The form factor and inner probability of a valence electron in Hellmann's pseudopotential, for l = 1

One particle moves in the 3D continuum with H = −½∇² + V, where V = −1/r + exp(−r)/(2r). Its lowest state with angular momentum l = 1 is ψ, with energy E₀. Enclose the form factor F = ⟨sin(qr)/(qr)⟩ at q = 1/4 and the inner probability P that r < 8, using trial functions that are r exp(−κr) times a polynomial of n terms. Bounds are rounded outwards. Widths are taken from the printed bounds; other table entries, intermediate steps and diagnostics use unrounded values.

The bound τ is rounded up, except where it multiplies another number. The table's energies E are rounded up too.

The core term is positive, so V ≥ −1/r, and the second l = 1 level is at least that Coulomb problem's, β = −1/18.

Take the radial trial function φ = g = r exp(−2r/5). Averages over the density g²r² are [rᵏ exp(−μr)] = (128/9375)(k + 4)!/(4/5 + μ)^(k + 5). Hφ = hg, with h = −1/(5r) − 2/25 + exp(−r)/(2r). So E = [h] = −1/25 − 2/25 + 128/32805 = −19043/164025 ≈ −0.11610, and [h²] = 4/1875 + 4/625 + 4/625 − 256/273375 − 512/820125 + 8/25725 ≈ 0.0136836, which before rounding leaves the variance σ² ≈ 0.00020480. By Temple and Eckart, φ's angle to ψ has tan θ ≤ τ = σ/(β − E) = 0.014311/0.060543 ≈ 0.2364.

Expanding ⟨ψ|A|φ⟩ about either state shows that their means differ by at most τ(Δ + Δ_ψ), where Δ and Δ_ψ are the standard deviations of A in φ and ψ. For A = sin(r/4)/(r/4), φ has ⟨A⟩ ≈ 0.6216 and ⟨A²⟩ ≈ 0.45394, so Δ = 0.2599. The gap limits ψ's spread: Aψ's excited part has the energy ½⟨A′²⟩, so Δ_ψ² ≤ ⟨A′²⟩/(2(β − E)) ≤ 0.3593², as |A′| ≤ 1/8. So ⟨A⟩ ≤ 0.6216 + 0.2364×(0.2599 + 0.3593) ≈ 0.7680, and likewise ⟨A⟩ ≥ 0.475.

In φ, P = 1 − (265267/1875) exp(−32/5) ≈ 0.7649 = sin²(1.065). A projector's angle changes by at most θ ≤ 0.2322, so P lies in [0.547, 0.927].

Each row takes the round κ with the least τ, in a range set by a numerical estimate of ⟨r⟩, with round coefficients up to n = 2 and Ritz vectors beyond, all evaluated in exact rationals. The times leave out the search:
n | κ | ms | E | σ | τ | F in φ | in ψ | P in φ | in ψ
1 | 2/5 | 0.4 | −0.116098 | 0.0143 | 0.237 | 0.6216 | [0.475, 0.768] | 0.7649 | [0.547, 0.927]
2 | 3/5 | 1 | −0.118129 | 0.00554 | 0.0886 | 0.7217 | [0.672, 0.771] | 0.8958 | [0.835, 0.944]
3 | no smaller τ found | – | – | – | – | – | – | – | –
4 | 5/8 | 3 | −0.118323 | 0.000680 | 0.0109 | 0.7045 | [0.698, 0.711] | 0.8705 | [0.863, 0.878]
6 | 2/3 | 5 | −0.118323 | 0.000122 | 0.00194 | 0.7045 | [0.7033, 0.7056] | 0.8707 | [0.8693, 0.8720]
8 | 3/5 | 8 | −0.118323 | 5.38×10⁻⁵ | 0.000858 | 0.70446 | [0.70397, 0.70495] | 0.8707 | [0.8700, 0.8713]
12 | 4/5 | 16 | −0.118323 | 3.92×10⁻⁶ | 6.24×10⁻⁵ | 0.704459 | [0.704424, 0.704495] | 0.870658 | [0.870615, 0.870700]

The last intervals are 0.010% and 0.0098% of their middles wide. Finite differences (uncertified) give F = 0.7045 and P = 0.8707, and the rest of the spectrum from −0.0536, so β keeps 97% of the gap. The worked φ's true tan θ is 0.18, against 0.24. For F, the true Δ_ψ is 0.213, against the last row's bound of 0.353.